Do the charges −1, −1 and 1.1 bind at masses 1, 0.9 and 4?

In the 3D continuum (ħ = 1), three particles with masses 1, 0.9 and 4 and charges −1, −1 and 1.1 have
H = p₁²/2 + 5p₂²/9 + p₃²/8 + 1/r₁₂ − 1.1/r₁₃ − 1.1/r₂₃.
E is the bottom of the spectrum at zero total momentum.

Final and intermediate bounds are rounded outwards (lower ones down, upper ones up), with their coefficients rounded in the safe direction and the masses around a fixed centre up. Percentages come from the printed numbers.

1. The threshold. The atom 13 has reduced mass 0.8 and energy −0.484 and the atom 23 has reduced mass 36/49 and energy −1089/2450, so binding means E < −0.484. Far away, particle 2 feels −1/(10r), which guarantees some binding but not how much.

2. One exponential. Any state's mean energy bounds E from above. Put r₁₂ = x + y, r₁₃ = x + z, r₂₃ = y + z, with volume r₁₂r₁₃r₂₃ dx dy dz. For the weight exp(−αx − βy − γz), let Π = αβγ. In units of 1/Π³, the overlap (the integral of 1) is 2(α + β + γ)(αβ + αγ + βγ) − 4Π, and the integral of 1/r₁₂ is 2α²β² + (α + β + γ)Π. By parts, ψ = e^(−F) has ⟨p²⟩ = ⟨∇²F⟩/2. Between two exponentials with exponents a, b and a′, b′ at a particle, its p² gives (a + b)(a′ + b′) − (ab′ + a′b)(1 − cos θ), with θ the angle there, and the integral of 1 − cos θ₁ is 4α²(β + γ). Take ψ = exp(r₁₂/2 − 3r₁₃ − 2r₂₃).
ψ² has (α, β, γ) = (5, 3, 10), Π = 150 and overlap 2·18·95 − 4·150 = 2820. 1/r₁₂ gives 2·15² + 2700 = 3150, 1/r₁₃ gives 2·50² + 2700 = 7700 and 1/r₂₃ gives 2·30² + 2700 = 4500.
Then p₁² gives −(1/2)·3150 + 3·7700 = 21525, p₂² gives −(1/2)·3150 + 2·4500 = 7425 and p₃² gives 3·7700 + 2·4500 = 32100. The kinetic energy is (1/2)·21525 + (5/9)·7425 + (1/8)·32100 = 18900 and the net attraction is −3150 + 1.1·7700 + 1.1·4500 = 10270.
Multiplying the exponents by λ gives ⟨H⟩ ≤ 6.70213λ² − 3.64184λ. At λ ≈ 0.2717, E ≤ −3.64184²/(4·6.70213) ≤ −0.49473. That is 2.2% below −0.484.

3. Two exponentials. Take ψ = φ + 0.9χ, with φ = exp(r₁₂ − 4r₁₃ − 7r₂₃) and χ = exp(−7r₁₃ − 2r₂₃).
φ² has (α, β, γ) = (6, 12, 22), Π = 1584 and overlap 2·40·468 − 4·1584 = 31104. 1/r₁₂ gives 2·72² + 63360 = 73728, 1/r₁₃ gives 2·132² + 63360 = 98208 and 1/r₂₃ gives 2·264² + 63360 = 202752.
Then p₁² gives −73728 + 4·98208 = 319104, p₂² gives −73728 + 7·202752 = 1345536 and p₃² gives 4·98208 + 7·202752 = 1812096. The kinetic energy is (1/2)·319104 + (5/9)·1345536 + (1/8)·1812096 = 1133584 and the net attraction is −73728 + 1.1·98208 + 1.1·202752 = 257328.
φχ has (α, β, γ) = (10, 8, 20), Π = 1600 and overlap 2·38·440 − 4·1600 = 27040. 1/r₁₂ gives 2·80² + 60800 = 73600, 1/r₁₃ gives 2·200² + 60800 = 140800 and 1/r₂₃ gives 2·160² + 60800 = 112000. The three 1 − cos θ give 11200, 7680 and 28800.
Then p₁² gives 21·27040 + 7·11200 = 646240, p₂² gives 12·27040 + 2·7680 = 339840 and p₃² gives 99·27040 − 57·28800 = 1035360. The kinetic energy is (1/2)·646240 + (5/9)·339840 + (1/8)·1035360 = 641340 and the net attraction is −73600 + 1.1·140800 + 1.1·112000 = 204480.
χ² has (α, β, γ) = (14, 4, 18), Π = 1008 and overlap 2·36·380 − 4·1008 = 23328. 1/r₁₂ gives 2·56² + 36288 = 42560, 1/r₁₃ gives 2·252² + 36288 = 163296 and 1/r₂₃ gives 2·72² + 36288 = 46656.
Then p₁² gives 7·163296 = 1143072, p₂² gives 2·46656 = 93312 and p₃² gives 7·163296 + 2·46656 = 1236384. The kinetic energy is (1/2)·1143072 + (5/9)·93312 + (1/8)·1236384 = 777924 and the net attraction is −42560 + 1.1·163296 + 1.1·46656 = 188387.2.
Relative to φ², the other two have the weights 1.8·(99/100)³ ≈ 1.746538 and 0.81·(11/7)³ ≈ 3.143178. The sums are about 151654 for the norm, 4698860 for the kinetic energy and 1206590 for the attraction.
Multiplying the exponents by λ gives ⟨H⟩ ≤ 30.9841λ² − 7.95620λ. At λ ≈ 0.1284, E ≤ −7.95620²/(4·30.9841) ≤ −0.51075.

4. Bazley's lower bound. Since p₃² = (p₁ + p₂)² = 0.198p₁² − 99p₂²/401 + (500/401)(0.802p₁ + p₂)², the kinetic energy is at least that of masses 0.953 and 0.953 around a fixed centre. Without 1/r₁₂ the ground state is exp(−1.0483r₁₃ − 1.0483r₂₃), at −0.576565 − 0.576565 = −1.15313, and the next level is 0.43242375 higher. The bare ground state has ⟨r₁₂⟩ = 35/(16·1.0483) ≤ 2.087, so by Cauchy–Schwarz 1/r₁₂ is at least 1/2.087 times its projector. That lifts this one state and leaves the next level where it is.
E ≥ −1.15313 + min(1/2.087, 0.43242375) ≥ −0.72071.

Result: −0.72071 ≤ E ≤ −0.51075. The system is bound by at least 0.51075 − 0.484 = 0.02675, or about 5.5% of the atom's binding energy. A large basis gives −0.51606 (uncertified), so the proof finds about 83% of the binding.
Step 3's state has ⟨1/r₁₂⟩ ≤ 0.285, ⟨1/r₁₃⟩ ≈ 0.726 and ⟨1/r₂₃⟩ ≈ 0.461. So it stays below −0.484 while the coefficient of 1/r₁₂ is under 1 + 0.02675/0.285 ≥ 1.093.

Second case. Three particles with masses 1, 0.9 and 4 and charges −1, −0.95 and 1.1 have
H = p₁²/2 + 5p₂²/9 + p₃²/8 + 0.95/r₁₂ − 1.1/r₁₃ − 1.045/r₂₃.

1. The threshold. The atom 13 has reduced mass 0.8 and energy −0.484 and the atom 23 has reduced mass 36/49 and energy −393129/980000, so binding means E < −0.484. Far away, particle 2 feels −0.095/r, which guarantees some binding but not how much.

2. One exponential. Take ψ = exp(r₁₂/2 − 5r₁₃ − 2r₂₃).
ψ² has (α, β, γ) = (9, 3, 14), Π = 378 and overlap 2·26·195 − 4·378 = 8628. 1/r₁₂ gives 2·27² + 9828 = 11286, 1/r₁₃ gives 2·126² + 9828 = 41580 and 1/r₂₃ gives 2·42² + 9828 = 13356.
Then p₁² gives −(1/2)·11286 + 5·41580 = 202257, p₂² gives −(1/2)·11286 + 2·13356 = 21069 and p₃² gives 5·41580 + 2·13356 = 234612. The kinetic energy is (1/2)·202257 + (5/9)·21069 + (1/8)·234612 = 142160 and the net attraction is −0.95·11286 + 1.1·41580 + 1.045·13356 = 48973.32.
Multiplying the exponents by λ gives ⟨H⟩ ≤ 16.4766λ² − 5.67609λ. At λ ≈ 0.1722, E ≤ −5.67609²/(4·16.4766) ≤ −0.48884. That is 1.0% below −0.484.

3. Two exponentials. Take ψ = φ + 0.8χ, with φ = exp(r₁₂ − 3r₁₃ − 4r₂₃) and χ = exp(−4r₁₃ − r₂₃).
φ² has (α, β, γ) = (4, 6, 14), Π = 336 and overlap 2·24·164 − 4·336 = 6528. 1/r₁₂ gives 2·24² + 8064 = 9216, 1/r₁₃ gives 2·56² + 8064 = 14336 and 1/r₂₃ gives 2·84² + 8064 = 22176.
Then p₁² gives −9216 + 3·14336 = 33792, p₂² gives −9216 + 4·22176 = 79488 and p₃² gives 3·14336 + 4·22176 = 131712. The kinetic energy is (1/2)·33792 + (5/9)·79488 + (1/8)·131712 = 77520 and the net attraction is −0.95·9216 + 1.1·14336 + 1.045·22176 = 30188.32.
φχ has (α, β, γ) = (6, 4, 12), Π = 288 and overlap 2·22·144 − 4·288 = 5184. 1/r₁₂ gives 2·24² + 6336 = 7488, 1/r₁₃ gives 2·72² + 6336 = 16704 and 1/r₂₃ gives 2·48² + 6336 = 10944. The three 1 − cos θ give 2304, 1152 and 5760.
Then p₁² gives 8·5184 + 4·2304 = 50688, p₂² gives 3·5184 + 1152 = 16704 and p₃² gives 35·5184 − 19·5760 = 72000. The kinetic energy is (1/2)·50688 + (5/9)·16704 + (1/8)·72000 = 43624 and the net attraction is −0.95·7488 + 1.1·16704 + 1.045·10944 = 22697.28.
χ² has (α, β, γ) = (8, 2, 10), Π = 160 and overlap 2·20·116 − 4·160 = 4000. 1/r₁₂ gives 2·16² + 3200 = 3712, 1/r₁₃ gives 2·80² + 3200 = 16000 and 1/r₂₃ gives 2·20² + 3200 = 4000.
Then p₁² gives 4·16000 = 64000, p₂² gives 4000 and p₃² gives 4·16000 + 4000 = 68000. The kinetic energy is (1/2)·64000 + (5/9)·4000 + (1/8)·68000 = 384500/9 and the net attraction is −0.95·3712 + 1.1·16000 + 1.045·4000 = 18253.6.
Relative to φ², the other two have the weights 1.6·(7/6)³ = 343/135 and 0.64·(21/10)³ = 5.92704. The sums are about 43407.36 for the norm, 441573.6 for the kinetic energy and 196046.0 for the attraction.
Multiplying the exponents by λ gives ⟨H⟩ ≤ 10.1728λ² − 4.51642λ. At λ ≈ 0.2220, E ≤ −4.51642²/(4·10.1728) ≤ −0.50128.

4. Bazley's lower bound. Since p₃² = (p₁ + p₂)² = 0.34p₁² − 17p₂²/33 + (50/33)(0.66p₁ + p₂)², the kinetic energy is at least that of masses 0.922 and 1.02 around a fixed centre. Without 0.95/r₁₂ the ground state is exp(−1.0142r₁₃ − 1.0659r₂₃), at −0.55781 − 0.55693275 = −1.11474275, and the next level is 0.4176995625 higher. The bare ground state has ⟨r₁₂⟩ = 3/2.0284 + 3/2.1318 − (3·1.0142² + 7·1.0142·1.0659 + 3·1.0659²)/(2·2.0801³) ≤ 2.106, so by Cauchy–Schwarz 0.95/r₁₂ is at least 0.95/2.106 times its projector.
E ≥ −1.11474275 + min(0.95/2.106, 0.4176995625) ≥ −0.69705.

Result: −0.69705 ≤ E ≤ −0.50128. The system is bound by at least 0.50128 − 0.484 = 0.01728, or about 3.6% of the atom's binding energy. A large basis gives −0.50540 (uncertified), so the proof finds about 81% of the binding.
Step 3's state has ⟨1/r₁₂⟩ ≤ 0.257, ⟨1/r₁₃⟩ ≈ 0.775 and ⟨1/r₂₃⟩ ≈ 0.377. So it stays below −0.484 while the coefficient of 1/r₁₂ is under 0.95 + 0.01728/0.257 ≥ 1.017.